Barta bounds for the 2pπ level of FeH²⁶⁺ at R = 0.2

An electron in ℝ³ has H = −½Δ − 26/r_A − 1/r_B in atomic units, with A and B fixed 0.2 apart. With ξ = (r_A+r_B)/0.2 and η = (r_B−r_A)/0.2, 2pπ is ρe^(iφ)f(ξ)g(η), in cylindrical ρ and φ, where f has no node and g has no node. We enclose its energy E without any integral.

Bounds are rounded outwards (lower ones down, upper ones up). Gaps come from the printed bounds.

The atomic ψ = ρe^(iφ)exp(−13r_A) has Hψ/ψ = −169/2 − 1/r_B, which has no floor. With both cusps, ρe^(iφ)exp(−13r_A − (1/2)r_B) has Hψ/ψ = −677/8 − (13/2)cos θ, where AB subtends θ at the electron, so −729/8 ≤ E ≤ −625/8.

For E = −50p², 2r_Ar_B(H−E) acts on fg as the sum of
X = −(ξ²−1)∂² − 4ξ∂ + p²(ξ²−1) − 5.4ξ and Y = −(1−η²)∂² + 4η∂ + p²(1−η²) − 5η.
X's lowest eigenvalue α and Y's lowest β grow with p and cancel at 2pπ, so α + β ≥ 0 at some p proves E ≥ −50p². By Barta's inequality they lie within the ranges of Xf/f and Yg/g for positive trial functions.

From below, take p = 1.333, t = (ξ−1)/(ξ+1) in [0,1), and f = (ξ+1)^(0.026) e^(−1.333ξ)h(t). Then Xf/f has the term (2.666×2.026 − 5.4)ξ ≥ 0.001316, and the rest is −0.1213 − 0.0267t − [t(1−t)²h″ + (2 − 7.28t − 0.052t²)h′]/h. Put h = exp(∫v dt) with v = 0.004. That makes the rest
−0.1293 + 0.0024t + 0.0002t² − (2×10⁻⁵)t³,
which runs from −0.1293 at t = 0 to −0.1267 at 1. Adding the ξ term's 0.001316, α ≥ −0.128.
Put g = exp(∫v dη) with v = 1.255 + 0.038η. Then Yg/g = 1.7769 − 5η − 1.7769η² − (1−η²)(1.6130 + 0.0954η + 0.0014η²) + 4η(1.255 + 0.038η)
= 0.1639 − 0.0754η − 0.0133η² + 0.0954η³ + 0.0014η⁴,
whose turning and end values are 0.1320 at η = −1, 0.1865 at −0.47, 0.1344 at 0.56 and 0.1720 at 1. So β ≥ 0.132, α + β ≥ 0.004, and E ≥ −50(1.333)² ≥ −88.85. Here and below, coefficients are shown rounded, but each step and value uses the exact ones.

From above, take p = 1.329, and f = (ξ+1)^(0.031) e^(−1.329ξ)h(t). Then Xf/f has the term (2.658×2.031 − 5.4)ξ ≤ −0.001602, and the rest is −0.1444 − 0.0320t − [t(1−t)²h″ + (2 − 7.254t − 0.062t²)h′]/h. Put h = exp(∫v dt) with v = 0.004. That makes the rest
−0.1524 − 0.0030t + 0.0003t² − (2×10⁻⁵)t³,
which runs from −0.1524 at t = 0 to −0.1551 at 1. Adding the ξ term's −0.001602, α ≤ −0.154.
Put g = exp(∫v dη) with v = 1.268 + 0.018η. Then Yg/g = 1.7662 − 5η − 1.7662η² − (1−η²)(1.6258 + 0.0456η + 0.0003η²) + 4η(1.268 + 0.018η)
= 0.1404 + 0.0264η − 0.0687η² + 0.0456η³ + 0.0003η⁴,
whose turning and end values are 0.0000 at η = −1, 0.1434 at 0.26, 0.1409 at 0.74 and 0.1440 at 1. So β ≤ 0.144, α + β ≤ −0.01, and E ≤ −50(1.329)² ≤ −88.31.

At p = 1.333, α's floor −0.128 becomes −0.147 without the coefficient 0.004. At p = 1.333, β's floor 0.132 becomes −4.85 without the coefficient 1.255 and −0.02 without the coefficient 0.038. Without (ξ+1)^(0.026), Xf/f would fall like −0.068ξ and give no bound.

Tuning p and the polynomials in the two exponents, of the listed degrees in t and η, gives these bounds on E. It starts from a fit to the finite-difference results below. The slack is how far the floors lie under α and β at the true p.
degrees | lower | upper | gap/(−E) | slack under α, β | time
0, 0 | −245 | −31 | 242% | 0.02, 5 | 2 ms
0, 1 | −91.2 | −88.1 | 3.5% | 0.02, 0.1 | 20 ms
1, 2 | −88.73 | −88.48 | 0.28% | 4×10⁻⁶, 0.01 | 50 ms
1, 3 | −88.577 | −88.537 | 0.045% | 4×10⁻⁶, 0.002 | 50 ms
2, 4 | −88.5492 | −88.5446 | 0.0052% | <10⁻⁶, 0.0002 | 60 ms
3, 6 | −88.546239 | −88.546181 | 6.6×10⁻⁵% | <10⁻⁶, 2×10⁻⁶ | 80 ms

Finite differences, uncertified, give E ≈ −88.5462 and α = −β ≈ −0.1430. At degree 2, the best Yg/g touches its floor at −1.00 (weight 0.10) and 0.55 (weight 0.90), the weights being the Lagrange multipliers of the search for the highest floor. As a distribution these have ⟨η⟩ = 0.40 and ⟨η²⟩ = 0.37, against the true 0.43 and 0.32.